Consistent marginals for the spin-(1, ½) Ising–Heisenberg two-leg ladder with single-ion anisotropy

Each cell n ∈ ℤ has spins aₙ and bₙ of lengths 1 and ½ (ħ = 1), and

H = Σₙ [aₙ·aₙ₊₁ + bₙ·bₙ₊₁ − 0.5 aᶻₙbᶻₙ + (aᶻₙ)²].

Bound the ground-state energy per cell, e, by requiring a cluster's density matrix to look translation invariant.

Gaps and percentages come from the printed, rounded numbers, unless stated otherwise.

On the consecutive sites a₁, b₁, a₂, b₂, a₃ (written a₁…a₃), sharing each term equally among its copies gives

K = (1/2) (a₁·a₂ + a₂·a₃) + b₁·b₂ − (1/4) (aᶻ₁bᶻ₁ + aᶻ₂bᶻ₂) + (1/3) [(aᶻ₁)² + (aᶻ₂)² + (aᶻ₃)²],

whose translates add up to H. The lowest sectors of K begin at −1.82264 for total Sᶻ = 0 (26 states), −1.600 for ±1 (22) and −0.642 for ±2 (13). So e ≥ −1.8227 (bounds are verified and rounded outwards). Averaged over translations, the true state has the same reduced density matrix (marginal) on a₁b₁a₂ and a₂b₂a₃, and minimizing ⟨K⟩ under that condition raises the bound to −1.75. To see what matters, each row below requires one more operator to have the same mean on all its copies in the cluster. Each was picked for its gain and simplicity, from up to 13 tried at that step. Any last rows that gained almost nothing are left out.

operator | copies' means in the previous optimal density matrix | e ≥ | part of the full gain so far | lost if only this row is dropped (from unrounded values)
(aᶻₙ)² | 0.33, 0.49, 0.32 | −1.7588 | 88% | 87%
bᶻₙaᶻₙ₊₁ | −0.030, 0.010 | −1.7521 | 97% | 11%
aᶻₙbᶻₙ | 0.000, 0.017 | −1.75 | 100% | 3%

The multipliers of these conditions add terms that cancel between translates. Rounded, they give the certificate

K′ = 0.5 a₁·a₂ + 0.5 a₂·a₃ + b₁·b₂ − 0.5 aᶻ₁bᶻ₁ + (aᶻ₂)² − 0.5 bᶻ₁aᶻ₂ + 0.5 bᶻ₂aᶻ₃.

The lowest sectors of K′ begin at −1.75 for total Sᶻ = 0, −1.737 for ±1 and −1.238 for ±2. So e ≥ −1.75.

On b₁…a₄, equal shares give −1.5748, and equal marginals on b₁…a₃ and b₂…a₄ give −1.5014.

operator | copies' means in the previous optimal density matrix | e ≥ | part of the full gain so far | lost if only this row is dropped (from unrounded values)
(aᶻₙ)² | 0.34, 0.50, 0.32 | −1.5108 | 87% | 87%
bᶻₙaᶻₙ₊₂ | 0.020, −0.020 | −1.5069 | 93% | 2%
bᶻₙaᶻₙ₊₁ | −0.009, −0.025, −0.010 | −1.5064 | 93% | 0.7%

Rounded, the multipliers of these conditions give

K″ = 0.5 a₂·a₃ + 0.5 a₃·a₄ + 0.5 b₁·b₂ + 0.5 b₂·b₃ − 0.25 aᶻ₂bᶻ₂ − 0.25 aᶻ₃bᶻ₃ + (aᶻ₃)² + 0.25 bᶻ₁aᶻ₃ − 0.25 bᶻ₂aᶻ₄.

The multiplier of bᶻₙaᶻₙ₊₁ rounds to zero. The lowest sectors of K″ begin at −1.5082 for total Sᶻ = ±½, −1.427 for ±3/2 and −0.834 for ±5/2. So e ≥ −1.5082. The last row's −1.5064 uses the multipliers before rounding, and the full −1.5014 uses all the conditions, in separate certificates.

Matrix-product states of bond dimension χ give e ≤ −1.097 (χ = 2), −1.261 (χ = 4), −1.294 (χ = 8), −1.306 (χ = 16) and −1.310 (χ = 32). The best product state found has −0.836, so the correlation energy is about 0.474. The table's three lower bounds impose no condition, equal means for the terms of H, and equal marginals. The gap from the third to −1.310 is given relative to the correlation energy.

best cluster tried of each length | states | no condition | terms of H | marginals | gap | time
a₁…b₂ | 36 | −2.178 | −2.178 | −2.178 | 183% | 0.06 s
a₁…a₃ | 108 | −1.8227 | −1.758 | −1.75 | 93% | 0.1 s
b₁…a₄ | 216 | −1.5748 | −1.510 | −1.5014 | 40% | 0.3 s
a₁…a₄ | 648 | −1.525 | −1.465 | −1.464 | 32% | 2 s

Hence −1.464 ≤ e ≤ −1.310. The lower bound comes from the marginals on a₁…a₄, by a separate certificate that is not printed. On a₁…a₄, operators outside H close 0.6% of the gap left at −1.465.

uncertified mean | optimum on 5 spins | on 7 | trial state
aₙ·aₙ₊₁ | −1.400 | −1.396 | −1.293
bₙ·bₙ₊₁ | −0.750 | −0.495 | −0.439
aᶻₙbᶻₙ | 0.000 | 0.059 | 0.058
(aᶻₙ)² | 0.400 | 0.457 | 0.450
bᶻₙaᶻₙ₊₁ | 0.000 | −0.053 | −0.049

The optimum has entropy under 0.01 bits on a₁…a₃ but 2.37 on a₁b₁a₂, a drop that no translation-invariant state can have. On a₁…a₄ the drop is 1.6 bits.

With coefficient g on O = (aᶻₙ)², equal marginals within b₁…a₄ and freshly optimized trial states with χ ≤ 16 give:

g | e ≥ | e ≤ | product state | gap | ⟨O⟩ at the optimum | in the trial state
0.25 | −1.878 | −1.739 | −1.250 | 28% | 0.627 | 0.720
0.5 | −1.733 | −1.571 | −1.071 | 32% | 0.536 | 0.622
1 | −1.5014 | −1.306 | −0.836 | 42% | 0.403 | 0.453
1.5 | −1.318 | −1.111 | −0.654 | 45% | 0.334 | 0.324
2 | −1.168 | −0.976 | −0.508 | 41% | 0.267 | 0.229